# Second-order perturbation theory made rigorous with dressed annihilators: one C–C σ bond and one C–H σ bond of [NC···CH₃···NO]⁻ with C1 1.56 Å from C5 and 3.65 Å from N7

The reacting complex [NC···CH₃···NO]⁻, with C1 1.56 Å from C5 and 3.65 Å from N7, in a straight line. Bond lengths in Å: C1–H3 1.08. We keep 4 electrons in 4 localized RHF/6-31G orbitals, and freeze the other 34. Filled in the mean field: 1 = σ(C1–C5), 2 = σ(C1–H3). Empty: 3 = σ*(C1–C5), 4 = σ*(C1–H3).

H = Σ h_pq E_pq + ½ Σ (pq|rs) (E_pq E_rs − δ_qr E_ps), where E_pq = a†_p↑ a_q↑ + a†_p↓ a_q↓. It is defined by these rounded integrals, in units of 5 millihartree, with h_pq = h_qp and (pq|rs) = (qp|rs) = (rs|pq). Any others are zero.
h11 = −419, h22 = −407, h33 = −261, h44 = −227, h12 = −28, h13 = −24, h14 = −10, h23 = −14, h24 = −30, h34 = −8
(11|11) = 133, (11|22) = 78, (11|33) = 123, (11|44) = 76, (22|22) = 137, (22|33) = 90, (22|44) = 127, (33|33) = 127, (33|44) = 88, (44|44) = 127
(12|12) = 3, (13|13) = 30, (14|14) = 3, (23|23) = 5, (24|24) = 31, (34|34) = 5
(11|12) = 4, (11|13) = −9, (11|14) = 1, (11|23) = 7, (11|24) = 16, (11|34) = 2, (22|12) = 3, (22|13) = 18, (22|14) = 5, (22|23) = 2, (22|34) = 2, (33|12) = 3, (33|13) = 4, (33|14) = 1, (33|23) = 5, (33|24) = 22, (33|34) = 1, (44|12) = 2, (44|13) = 19, (44|14) = 4, (44|23) = 1, (44|24) = −5, (44|34) = 1
(12|13) = 2, (12|14) = 2, (12|23) = 3, (12|24) = 2, (12|34) = 3, (13|14) = 1, (13|23) = −1, (13|24) = 8, (13|34) = −1, (14|23) = 3, (14|24) = −1, (14|34) = 3, (23|24) = 1, (23|34) = 4, (24|34) = −1

Proved bounds are rounded outwards, and the gaps between them come from the printed numbers. Means, estimates and other approximate numbers below are rounded one at a time, so a list of them can miss its exact total in the last digit, and one that shows as zero may just be small.

The aim is to bound the lowest energy E of 4 electrons from below. The plan, which follows Hastings, is to square operators that annihilate the ground state to first order in the repulsion. Write E12 for E_pq with p = 1 and q = 2, n1 = E11, T12 = E12 + E21, a1 = a_1↑ and |A|² = A†A.

## Normal order about the mean field

The mean-field determinant Φ = |2200⟩ has the energy −1076, which is worked out below. Let i and j run over its filled orbitals and a and b over its empty ones, and count holes and excited electrons by x1 = 2 − n1, x2 = 2 − n2, x3 = n3 and x4 = n4. Then
H = −1076 + F + V + V† + W,
where V = ½ Σ (ia|jb) E_ai E_bj excites two electrons:
V = 15 E31² + E31E41 − E31E32 + 8 E31E42 + 1.5 E41² + 3 E41E32 − E41E42 + 2.5 E32² + E32E42 + 15.5 E42²
W is the rest of the repulsion, written with operators X_pq (p ≤ q) that give zero on Φ: the de-excitations E_ia, the T_ij and T_ab, and δn_p, which is n_p less its value in Φ. It is Σ (pq|rs) X_pq† X_rs, with a factor ½ on each term in which neither X is a de-excitation. That leaves a one-electron operator F. It is the Fock operator, measured from Φ,
133 x1 + 117 x2 + 130 x3 + 145 x4 − 21 T12 − T14 − 2 T34
less the self-repulsion that W gives to a single hole or excited electron, which is ½ Σ_k (ik|kj) or ½ Σ_c (ac|cb), summed over the orbitals on its own side:
F = 65 x1 + 47 x2 + 64 x3 + 79 x4 − 17.5 T12 − T14 − 3 T34

## A trial state

H is small enough to diagonalize numerically, so we use the ground state and its energy to choose a short trial state, allowing up to seven configurations and 26 determinants in all. For an upper bound, mix these configurations, where |↑↓20⟩ means a†_1↑ a†_2↓ a†_3↑ a†_3↓ acting on the vacuum, and so on:
φ1 = |2200⟩
φ2 = |2002⟩
φ3 = |0220⟩
φ4 = |↑↑↓↓⟩ + |↑↓↑↓⟩ − 2|↑↓↓↑⟩ − 2|↓↑↑↓⟩ + |↓↑↓↑⟩ + |↓↓↑↑⟩
φ5 = |2020⟩
φ6 = |0022⟩
φ7 = |↑↓20⟩ − |↓↑20⟩
The determinant |2200⟩ has the energy −2·419 − 2·407 + 133 + 137 + 4·78 − 2·3 = −1076. By the Slater–Condon rules, the lower triangle of ⟨φi|H + 1076|φj⟩ is
φ1: 0
φ2: 31, 342
φ3: 30, 0, 354
φ4: −48, −30, −30, 4446
φ5: 5, 5, 3, 18, 408
φ6: 0, 30, 31, −48, 3, 696
φ7: 2, 0, −36, −24, −34, −2, 654
Take ψ = 100 φ1 − 9 φ2 − 8 φ3 + φ4 − φ5 + φ6 − φ7. Then ⟨ψ|H + 1076|ψ⟩ = −58846 and ⟨ψ|ψ⟩ = 10161, so E ≤ −1076 − 58846/10161 ≤ −1081.79.

For comparison, second-order perturbation theory lowers the energy by Σ (ia|jb)(2 (ia|jb) − (ib|ja))/(ε_a + ε_b − ε_i − ε_j). With the diagonal of the Fock matrix as ε, and one term for each set of orbitals, that is 900/526 + 2/541 + 2/510 + 196/525 + 9/556 + 2/540 + 25/494 + 2/509 + 961/524 ≈ 4.00. It is an estimate, and not a bound in either direction.

## Dropping the rest of the repulsion

W gives zero on Φ, so dropping it costs nothing at first order. But it has to be nonnegative, and the factor ½, or the rounding of the integrals, can spoil that. Here |E23|² has the coefficient 5, T34² has 2.5 and each of their cross terms 4, whose square is more than the product. Add a little of some |X|², and pay for that out of F, using |E_ia|² ≤ x_i + x_a, δn_p² ≤ 2 x_p, and T_pq² ≤ 2 x_p + 2 x_q for two filled or two empty orbitals. Where W has some to spare, it can give to F instead, because an integer q has q² ≥ ±q. We tune these amounts numerically for the best bound, together with the weights of the squares in the next section.

Since the δn add up to zero, δn4 can be eliminated, and an exact Cholesky factorization of the coefficients then shows that
W + 0.7 δn1² + 4.8 δn4² + 0.9 T12² + 1.1|E14|² + 2.4|E23|² + T34² − 7.4 δn2² ≥ 0.
The terms after W are at most 4.3 x1 − 3.2 x2 + 4.4 x3 + 12.7 x4, which comes out of F.

## Dressing the annihilators

To first order the ground state is (1 − ½ Σ t_iajb E_ai E_bj) Φ, for some amplitudes t. To that order it is annihilated by a_a + θ_a and by a_i† + θ_i, where
θ_a = Σ t_iajb a_i E_bj (summed over i, j, b) and θ_i = −Σ t_iajb a_a† E_bj (summed over a, j, b).
Square each of these with a weight w_p, and add its partner w_p |θ_p†|², and the same for spin down. The squares contain w_p x_p, which comes out of F. Their cross terms add up to exactly V + V† if
t_iajb = (ia|jb)/(w_i + w_a + w_j + w_b).
What remains is the anticommutator w_p (θ†θ + θθ†), in which the partner has cancelled the terms with six fermion operators. To bound it, expand θ = Σ c_m m, where each m is a different product of three operators that create holes or excited electrons. Each m†m + mm† is at most 1. If m and m′ have no factor in common, m† anticommutes with m′. If they share one or two factors, their cross terms are at most ½ |c c′| or |c c′| times the number of holes and excited electrons in the spin orbitals that they don't share.

The constants add up to the second-order formula with w_a in place of ε_a and −w_i in place of ε_i, so the weights should be as large as F allows. Its coefficients of x, after paying for W, are (60.7, 50.2, 59.6, 66.3). There are as many holes as excited electrons, so a chemical potential can move any amount from one side to the other. Only the sums w_i + w_a matter, and the tightest limit is about w2 + w3 ≤ 109.8. It can be worth exceeding a limit, but then the leftover one-electron operator goes negative, and that is paid for below. To avoid that, some must also be kept back for the cross terms, and a term b T_pq between two filled or two empty orbitals needs the amounts kept back from them to have a product of about b² or more. We alternate between tuning and adjusting what is kept back for the cross terms, and stop after three adjustments. Tuning the weights numerically, together with the changes to W, gives
w1 = 48, w2 = 43, w3 = 43, w4 = 46
The second-order formula then gives 900/182 + 2/185 + 2/177 + 196/180 + 9/188 + 2/183 + 25/172 + 2/175 + 961/178 ≈ 11.67.
With Σ for the sum over the two spins, and rounding up,
θ1 = −(30/182) a3†E31 − (1/185) a3†E41 + (1/177) a3†E32 − (8/180) a3†E42 − (1/185) a4†E31 − (3/188) a4†E41 − (3/180) a4†E32 + (1/183) a4†E42
48 Σ (θ1†θ1 + θ1θ1†) ≤ 2.94 + 0.47 x1 + 0.56 x2 + 0.72 x3 + 0.76 x4
θ2 = (1/177) a3†E31 − (3/180) a3†E41 − (5/172) a3†E32 − (1/175) a3†E42 − (8/180) a4†E31 + (1/183) a4†E41 − (1/175) a4†E32 − (31/178) a4†E42
43 Σ (θ2†θ2 + θ2θ2†) ≤ 2.96 + 0.55 x1 + 0.47 x2 + 0.84 x3 + 0.81 x4
θ3 = (30/182) a1E31 + (1/185) a1E41 − (1/177) a1E32 + (8/180) a1E42 − (1/177) a2E31 + (3/180) a2E41 + (5/172) a2E32 + (1/175) a2E42
43 Σ (θ3†θ3 + θ3θ3†) ≤ 2.69 + 0.78 x1 + 0.81 x2 + 0.45 x3 + 0.53 x4
θ4 = (1/185) a1E31 + (3/188) a1E41 + (3/180) a1E32 − (1/183) a1E42 + (8/180) a2E31 − (1/183) a2E41 + (1/175) a2E32 + (31/178) a2E42
46 Σ (θ4†θ4 + θ4θ4†) ≤ 3.11 + 0.76 x1 + 0.72 x2 + 0.56 x3 + 0.47 x4

Subtracting all this leaves the one-electron operator
10.14 x1 + 4.64 x2 + 14.03 x3 + 17.73 x4 − 17.5 T12 − T14 − 3 T34
It is zero in Φ. Filling the lowest eigenvectors of its matrix, with their eigenvalues bounded in exact arithmetic, shows that it is never below −0.2. Hence
E ≥ −1076 − 2.94 − 2.96 − 2.69 − 3.11 − 0.2 = −1087.9

The lower bound is at most 6.11 below the upper bound. Evaluating each nonnegative part in ψ shows where that slack lies.

| part | slack |
| --- | --- |
| the squares of the dressed operators | 3.03 |
| their partners | 0.09 |
| the bounds on the anticommutators | 0.20 |
| the dropped W, and the bounds on the terms added to it | 1.91 |
| the leftover one-electron operator | 0.88 |

We also tried keeping parts of |E13|² and |E24|² back from W and dressing them too, but that didn't raise the bound, so we stay with the simpler proof. For such a try we roughly estimate each de-excitation's gain, and take up to four, in the order of their orbitals, from those whose estimates are over 8% of the largest.

## Result

So −1087.90 ≤ E ≤ −1081.79 is proved for this Hamiltonian. The window is 6.11 wide (about 31 millihartree), against the 5.79 by which the upper bound lies below the mean-field determinant. Diagonalizing in floating point gives E ≈ −1081.90, which isn't part of the proof.

# The same method for 4 electrons in 4 orbitals of [NC···CH₃···NO]⁻ with C1 2.21 Å from C5 and 1.70 Å from N7

The reacting complex [NC···CH₃···NO]⁻, with C1 2.21 Å from C5 and 1.70 Å from N7, in a straight line. Bond lengths in Å: C1–H3 1.08. We keep 4 electrons in 4 localized RHF/6-31G orbitals, and freeze the other 34. Filled in the mean field: 1 = sp(C5), 2 = σ(C1–H3). Empty: 3 = σ*(C1–N7), 4 = σ*(C1–H3).

H = Σ h_pq E_pq + ½ Σ (pq|rs) (E_pq E_rs − δ_qr E_ps), where E_pq = a†_p↑ a_q↑ + a†_p↓ a_q↓. It is defined by these rounded integrals, in units of 5 millihartree, with h_pq = h_qp and (pq|rs) = (qp|rs) = (rs|pq). Any others are zero.
h11 = −288, h22 = −363, h33 = −175, h44 = −178, h12 = −10, h13 = −4, h14 = −2, h23 = 9, h24 = −7, h34 = 9
(11|11) = 123, (11|22) = 57, (11|33) = 58, (11|44) = 54, (22|22) = 139, (22|33) = 90, (22|44) = 128, (33|33) = 113, (33|44) = 88, (44|44) = 128
(12|12) = 1, (13|13) = 7, (23|23) = 6, (24|24) = 32, (34|34) = 5
(11|12) = 2, (11|13) = 17, (11|23) = −5, (11|24) = 4, (11|34) = −4, (22|12) = −2, (22|13) = −7, (22|14) = 1, (33|12) = −1, (33|13) = −10, (33|23) = 2, (33|24) = 21, (33|34) = 2, (44|12) = −2, (44|13) = −7, (44|14) = 2, (44|24) = −4
(12|23) = −2, (12|34) = −1, (13|23) = −1, (13|24) = −3, (13|34) = −1, (14|23) = −1, (14|24) = −1, (14|34) = −1, (23|34) = 5

The aim is to bound the lowest energy E of 4 electrons from below.

## Normal order about the mean field

The mean-field determinant Φ = |2200⟩ has the energy −814, which is worked out below. Let i and j run over its filled orbitals and a and b over its empty ones, and count holes and excited electrons by x1 = 2 − n1, x2 = 2 − n2, x3 = n3 and x4 = n4. Then
H = −814 + F + V + V† + W,
where V = ½ Σ (ia|jb) E_ai E_bj excites two electrons:
V = 3.5 E31² − E31E32 − 3 E31E42 − E41E32 − E41E42 + 3 E32² + 16 E42²
W is the rest of the repulsion, written with operators X_pq (p ≤ q) that give zero on Φ: the de-excitations E_ia, the T_ij and T_ab, and δn_p, which is n_p less its value in Φ. That leaves a one-electron operator F. It is the Fock operator, measured from Φ,
52 x1 + 111 x2 + 108 x3 + 154 x4 − 10 T12 + T13 − T23 + T24 + T34
less the self-repulsion that W gives to a single hole or excited electron, which is ½ Σ_k (ik|kj) or ½ Σ_c (ac|cb), summed over the orbitals on its own side:
F = −10 x1 + 41 x2 + 49 x3 + 87.5 x4 − 10 T12 + T13 − T23 + T24

## A trial state

H is small enough to diagonalize numerically, so we use the ground state and its energy to choose a short trial state, allowing up to seven configurations and 26 determinants in all. For an upper bound, mix these configurations, where |↑2↓0⟩ means a†_1↑ a†_2↑ a†_2↓ a†_3↓ acting on the vacuum, and so on:
φ1 = |2200⟩
φ2 = |2002⟩
φ3 = |0220⟩
φ4 = |2020⟩
φ5 = |↑↑↓↓⟩ + |↑↓↑↓⟩ − 2|↑↓↓↑⟩ − 2|↓↑↑↓⟩ + |↓↑↓↑⟩ + |↓↓↑↑⟩
φ6 = |↑2↓0⟩ − |↓2↑0⟩
The determinant |2200⟩ has the energy −2·288 − 2·363 + 123 + 139 + 4·57 − 2·1 = −814. By the Slater–Condon rules, the lower triangle of ⟨φi|H + 814|φj⟩ is
φ1: 0
φ2: 32, 349
φ3: 7, 0, 338
φ4: 6, 5, 1, 342
φ5: 18, 12, 12, −6, 3618
φ6: 2, 0, −52, 4, −108, 232
Take ψ = 200 φ1 − 18 φ2 − 5 φ3 − 3 φ4 − φ5 − 3 φ6. Then ⟨ψ|H + 814|ψ⟩ = −131940 and ⟨ψ|ψ⟩ = 40388, so E ≤ −814 − 131940/40388 ≤ −817.26.

For comparison, second-order perturbation theory lowers the energy by Σ (ia|jb)(2 (ia|jb) − (ib|ja))/(ε_a + ε_b − ε_i − ε_j). With the diagonal of the Fock matrix as ε, and one term for each set of orbitals, that is 49/320 + 2/379 + 28/425 + 2/471 + 36/438 + 1024/530 ≈ 2.24.

## Dropping the rest of the repulsion

W gives zero on Φ, so dropping it costs nothing at first order. But it has to be nonnegative, and the factor ½, or the rounding of the integrals, can spoil that. Here |E23|² has the coefficient 6, T34² has 2.5 and each of their cross terms 5, whose square is more than the product. Add a little of some |X|², and pay for that out of F, using |E_ia|² ≤ x_i + x_a, δn_p² ≤ 2 x_p, and T_pq² ≤ 2 x_p + 2 x_q for two filled or two empty orbitals. Where W has some to spare, it can give to F instead, because an integer q has q² ≥ ±q.

Since the δn add up to zero, δn4 can be eliminated, and an exact Cholesky factorization of the coefficients then shows that
W + 6.6 δn4² + 0.1 T12² + 12|E13|² + 0.8|E14|² + 5.4|E23|² + 0.7 T34² − 9.8 δn1² − 7.3 δn2² ≥ 0.
The terms after W are at most 3.2 x1 − 1.7 x2 + 18.8 x3 + 15.4 x4, which comes out of F.

## Dressing the annihilators

The constants add up to the second-order formula with w_a in place of ε_a and −w_i in place of ε_i, so the weights should be as large as F allows. Its coefficients of x, after paying for W, are (−13.2, 42.7, 30.2, 72.1). Only the sums w_i + w_a matter, and the tightest limit is about w1 + w3 ≤ 17. It can be worth exceeding a limit, but then the leftover one-electron operator goes negative, and that is paid for below. Tuning the weights numerically, together with the changes to W, gives
w1 = 4.1, w2 = 39, w3 = 4.1, w4 = 46
The second-order formula then gives 49/16.4 + 2/51.3 + 28/93.2 + 2/135.1 + 36/86.2 + 1024/170 ≈ 9.78.
With Σ for the sum over the two spins, and rounding up,
θ1 = −(7/16.4) a3†E31 + (1/51.3) a3†E32 + (3/93.2) a3†E42 + (1/93.2) a4†E32 + (1/135.1) a4†E42
4.1 Σ (θ1†θ1 + θ1θ1†) ≤ 1.52 + 0.1 x1 + 0.1 x2 + 0.07 x3 + 0.07 x4
θ2 = (1/51.3) a3†E31 + (1/93.2) a3†E41 − (6/86.2) a3†E32 + (3/93.2) a4†E31 + (1/135.1) a4†E41 − (32/170) a4†E42
39 Σ (θ2†θ2 + θ2θ2†) ≤ 3.31 + 0.49 x1 + 0.44 x2 + 0.94 x3 + 0.92 x4
θ3 = (7/16.4) a1E31 − (1/51.3) a1E32 − (3/93.2) a1E42 − (1/51.3) a2E31 − (1/93.2) a2E41 + (6/86.2) a2E32
4.1 Σ (θ3†θ3 + θ3θ3†) ≤ 1.56 + 0.28 x1 + 0.28 x2 + 0.08 x3 + 0.08 x4
θ4 = −(1/93.2) a1E32 − (1/135.1) a1E42 − (3/93.2) a2E31 − (1/135.1) a2E41 + (32/170) a2E42
46 Σ (θ4†θ4 + θ4θ4†) ≤ 3.42 + 0.47 x1 + 0.45 x2 + 0.35 x3 + 0.31 x4

Subtracting all this leaves the one-electron operator
−18.64 x1 + 2.43 x2 + 24.66 x3 + 24.72 x4 − 10 T12 + T13 − T23 + T24
It is zero in Φ. Filling the lowest eigenvectors of its matrix, with their eigenvalues bounded in exact arithmetic, shows that it is never below −1.42. Hence
E ≥ −814 − 1.52 − 3.31 − 1.56 − 3.42 − 1.42 = −825.23

The lower bound is at most 7.97 below the upper bound.

| part | slack |
| --- | --- |
| the squares of the dressed operators | 4.74 |
| their partners | 0.06 |
| the bounds on the anticommutators | 0.08 |
| the dropped W, and the bounds on the terms added to it | 1.26 |
| the leftover one-electron operator | 1.83 |

We also tried keeping parts of |E13|² and |E24|² back from W and dressing them too, but tuning showed that little or nothing is worth keeping, so we stay with the simpler proof.

## Result

So −825.23 ≤ E ≤ −817.26 is proved for this Hamiltonian. The window is 7.97 wide (about 40 millihartree), against the 3.26 by which the upper bound lies below the mean-field determinant. Diagonalizing in floating point gives E ≈ −817.35, which isn't part of the proof.

# The same method for 4 electrons in 4 orbitals of [NC···CH₃···NO]⁻ with C1 3.70 Å from C5 and 1.51 Å from N7

The reacting complex [NC···CH₃···NO]⁻, with C1 3.70 Å from C5 and 1.51 Å from N7, in a straight line. Bond lengths in Å: C1–H3 1.08. We keep 4 electrons in 4 localized RHF/6-31G orbitals, and freeze the other 34. Filled in the mean field: 1 = sp(C5), 2 = σ(C1–H3). Empty: 3 = σ*(C1–N7), 4 = σ*(C1–H3).

H = Σ h_pq E_pq + ½ Σ (pq|rs) (E_pq E_rs − δ_qr E_ps), where E_pq = a†_p↑ a_q↑ + a†_p↓ a_q↓. It is defined by these rounded integrals, in units of 5 millihartree, with h_pq = h_qp and (pq|rs) = (qp|rs) = (rs|pq). Any others are zero.
h11 = −234, h22 = −322, h33 = −110, h44 = −144, h13 = −2, h23 = 2, h24 = 1, h34 = −1
(11|11) = 123, (11|22) = 34, (11|33) = 29, (11|44) = 34, (22|22) = 137, (22|33) = 87, (22|44) = 127, (33|33) = 125, (33|44) = 86, (44|44) = 127
(23|23) = 5, (24|24) = 31, (34|34) = 5
(11|12) = 1, (11|13) = 4, (11|14) = 2, (11|23) = −2, (11|24) = −1, (22|12) = −1, (22|13) = −1, (22|14) = −1, (22|23) = 2, (22|34) = 2, (33|12) = −1, (33|13) = −2, (33|14) = −1, (33|23) = 4, (33|24) = 21, (33|34) = 1, (44|12) = −1, (44|13) = −1, (44|14) = −1, (44|23) = 1, (44|24) = −4, (44|34) = 1
(23|24) = 1, (23|34) = 4, (24|34) = −1

The aim is to bound the lowest energy E of 4 electrons from below.

## Normal order about the mean field

The mean-field determinant Φ = |2200⟩ has the energy −716, which is worked out below. Let i and j run over its filled orbitals and a and b over its empty ones, and count holes and excited electrons by x1 = 2 − n1, x2 = 2 − n2, x3 = n3 and x4 = n4. Then
H = −716 + F + V + V† + W,
where V = ½ Σ (ia|jb) E_ai E_bj excites two electrons:
V = 2.5 E32² + E32E42 + 15.5 E42²
W is the rest of the repulsion, written with operators X_pq (p ≤ q) that give zero on Φ: the de-excitations E_ia, the T_ij and T_ab, and δn_p, which is n_p less its value in Φ. That leaves a one-electron operator F. It is the Fock operator, measured from Φ,
43 x1 + 117 x2 + 117 x3 + 147 x4 − T24 + 2 T34
less the self-repulsion that W gives to a single hole or excited electron, which is ½ Σ_k (ik|kj) or ½ Σ_c (ac|cb), summed over the orbitals on its own side:
F = −18.5 x1 + 48.5 x2 + 52 x3 + 81 x4 − T24 + T34

## A trial state

H is small enough to diagonalize numerically, so we use the ground state and its energy to choose a short trial state, allowing up to seven configurations and 26 determinants in all. For an upper bound, mix these configurations, where |2200⟩ means a†_1↑ a†_1↓ a†_2↑ a†_2↓ acting on the vacuum, and so on:
φ1 = |2200⟩
φ2 = |2002⟩
The determinant |2200⟩ has the energy −2·234 − 2·322 + 123 + 137 + 4·34 = −716. By the Slater–Condon rules, the lower triangle of ⟨φi|H + 716|φj⟩ is
φ1: 0
φ2: 31, 346
Take ψ = 100 φ1 − 9 φ2. Then ⟨ψ|H + 716|ψ⟩ = −27774 and ⟨ψ|ψ⟩ = 10081, so E ≤ −716 − 27774/10081 ≤ −718.75.

For comparison, second-order perturbation theory lowers the energy by Σ (ia|jb)(2 (ia|jb) − (ib|ja))/(ε_a + ε_b − ε_i − ε_j). With the diagonal of the Fock matrix as ε, and one term for each set of orbitals, that is 25/468 + 2/498 + 961/528 ≈ 1.88.

## Dropping the rest of the repulsion

W gives zero on Φ, so dropping it costs nothing at first order. But it has to be nonnegative, and the factor ½, or the rounding of the integrals, can spoil that. Here |E23|² has the coefficient 5, T34² has 2.5 and each of their cross terms 4, whose square is more than the product. Add a little of some |X|², and pay for that out of F, using |E_ia|² ≤ x_i + x_a, δn_p² ≤ 2 x_p, and T_pq² ≤ 2 x_p + 2 x_q for two filled or two empty orbitals. Where W has some to spare, it can give to F instead, because an integer q has q² ≥ ±q.

Since the δn add up to zero, δn4 can be eliminated, and an exact Cholesky factorization of the coefficients then shows that
W + 0.2 T12² + 3.1|E13|² + 0.5|E14|² + 2.2|E23|² − 3.5 δn2² ≥ 0.
The terms after W are at most 4 x1 − 0.9 x2 + 5.3 x3 + 0.5 x4, which comes out of F.

## Dressing the annihilators

The constants add up to the second-order formula with w_a in place of ε_a and −w_i in place of ε_i, so the weights should be as large as F allows. Its coefficients of x, after paying for W, are (−22.5, 49.4, 46.7, 80.5). Only the sums w_i + w_a matter, and the tightest limit is about w1 + w3 ≤ 24.2. It can be worth exceeding a limit, but then the leftover one-electron operator goes negative, and that is paid for below. Tuning the weights numerically, together with the changes to W, gives
w1 = 0, w2 = 79, w3 = 11, w4 = 42
The second-order formula then gives 25/180 + 2/211 + 961/242 ≈ 4.12.
With Σ for the sum over the two spins, and rounding up,
θ2 = −(5/180) a3†E32 − (1/211) a3†E42 − (1/211) a4†E32 − (31/242) a4†E42
79 Σ (θ2†θ2 + θ2θ2†) ≤ 2.73 + 0.4 x3 + 0.4 x4
θ3 = (5/180) a2E32 + (1/211) a2E42
11 Σ (θ3†θ3 + θ3θ3†) ≤ 0.02 + 0.01 x3 + 0.01 x4
θ4 = (1/211) a2E32 + (31/242) a2E42
42 Σ (θ4†θ4 + θ4θ4†) ≤ 1.39 + 0.03 x3 + 0.03 x4

Subtracting all this leaves the one-electron operator
−22.5 x1 − 29.6 x2 + 35.26 x3 + 38.06 x4 − T24 + T34
It is zero in Φ. Filling the lowest eigenvectors of its matrix, with their eigenvalues bounded in exact arithmetic, shows that it is never below −0.24. Hence
E ≥ −716 − 2.73 − 0.02 − 1.39 − 0.24 = −720.38

The lower bound is at most 1.63 below the upper bound.

| part | slack |
| --- | --- |
| the squares of the dressed operators | 0.50 |
| their partners | 0.03 |
| the bounds on the anticommutators | 0.03 |
| the dropped W, and the bounds on the terms added to it | 0.69 |
| the leftover one-electron operator | 0.38 |

## Dressing the de-excitations too

The squares would vanish on the ground state, to first order, if their amplitudes were right. But moving the pair from 2 to 4 has t ≈ 0.13, against 0.090 in ψ, because its denominator is too small. The dropped W contains (ia|ia) |E_ia|², which repels the state in which both electrons have moved from i to a. So keep a part k |E_ia|² back from W, and dress it as well. Between the occupations (2, 0) and (0, 2) of i and a, |E_ia|² + t (E_ai² + E_ia²) + 2t² is at least the square 2 (t, 1)ᵀ(t, 1), and elsewhere it is nonnegative. That adds 2k to the denominator D = 2 w_i + 2 w_a of this one amplitude. If all of K = (ia|ia) could be kept, the gain would be K²/D − K²/(D + 2K).

| i → a | K | D | estimated gain |
| --- | --- | --- | --- |
| 2 → 3 | 5 | 180 | 0.01 |
| 2 → 4 | 31 | 242 | 0.81 |

But the more is kept, the more it costs to keep the rest of W nonnegative. In this step we consider only the de-excitations whose estimated gains are over 8% of the largest, and at most the first four of those. Try it for 2 → 4. Tuning everything again gives k = 13.3 for 2 → 4.

Since the δn add up to zero, δn4 can be eliminated, and an exact Cholesky factorization of the coefficients then shows that
W − 13.3|E24|² + 11 δn3² + 0.2 T12² + 3.1|E13|² + 0.5|E14|² + 0.7|E23|² + 0.6 T34² − δn2² ≥ 0.
Apart from those kept back, the terms after W are at most 4 x1 + 0.1 x2 + 27 x3 + 1.7 x4, which comes out of F.

The weights from the same tuning are
w1 = 0, w2 = 68, w3 = 0.1, w4 = 50
for which the second-order formula gives 25/136.2 + 2/186.1 + 961/262.6 ≈ 3.85.
With the new denominators in the θ,
68 Σ (θ2†θ2 + θ2θ2†) ≤ 2.09 + 0.41 x3 + 0.41 x4
0.1 Σ (θ3†θ3 + θ3θ3†) ≤ 0.01 + 0.01 x3 + 0.01 x4
50 Σ (θ4†θ4 + θ4θ4†) ≤ 1.4 + 0.04 x3 + 0.04 x4
13.3 (|E24|² + (31/262.6)(E42² + E24²)) ≥ −0.38

Subtracting all this leaves the one-electron operator
−22.5 x1 − 19.6 x2 + 24.44 x3 + 28.84 x4 − T24 + T34
It is zero in Φ. Filling the lowest eigenvectors of its matrix, with their eigenvalues bounded in exact arithmetic, shows that it is never below −0.22. Hence
E ≥ −716 − 2.09 − 0.01 − 1.4 − 0.38 − 0.22 = −720.1

The lower bound is at most 1.35 below the upper bound.

| part | slack |
| --- | --- |
| the squares of the dressed operators | 0.38 |
| their partners | 0.03 |
| the bounds on the anticommutators | 0.03 |
| the dressed E24 | 0.03 |
| the dropped W, and the bounds on the terms added to it | 0.51 |
| the leftover one-electron operator | 0.37 |

## Result

So −720.10 ≤ E ≤ −718.75 is proved for this Hamiltonian. The window is 1.35 wide (about 6.8 millihartree), against the 2.75 by which the upper bound lies below the mean-field determinant. Diagonalizing in floating point gives E ≈ −718.82, which isn't part of the proof.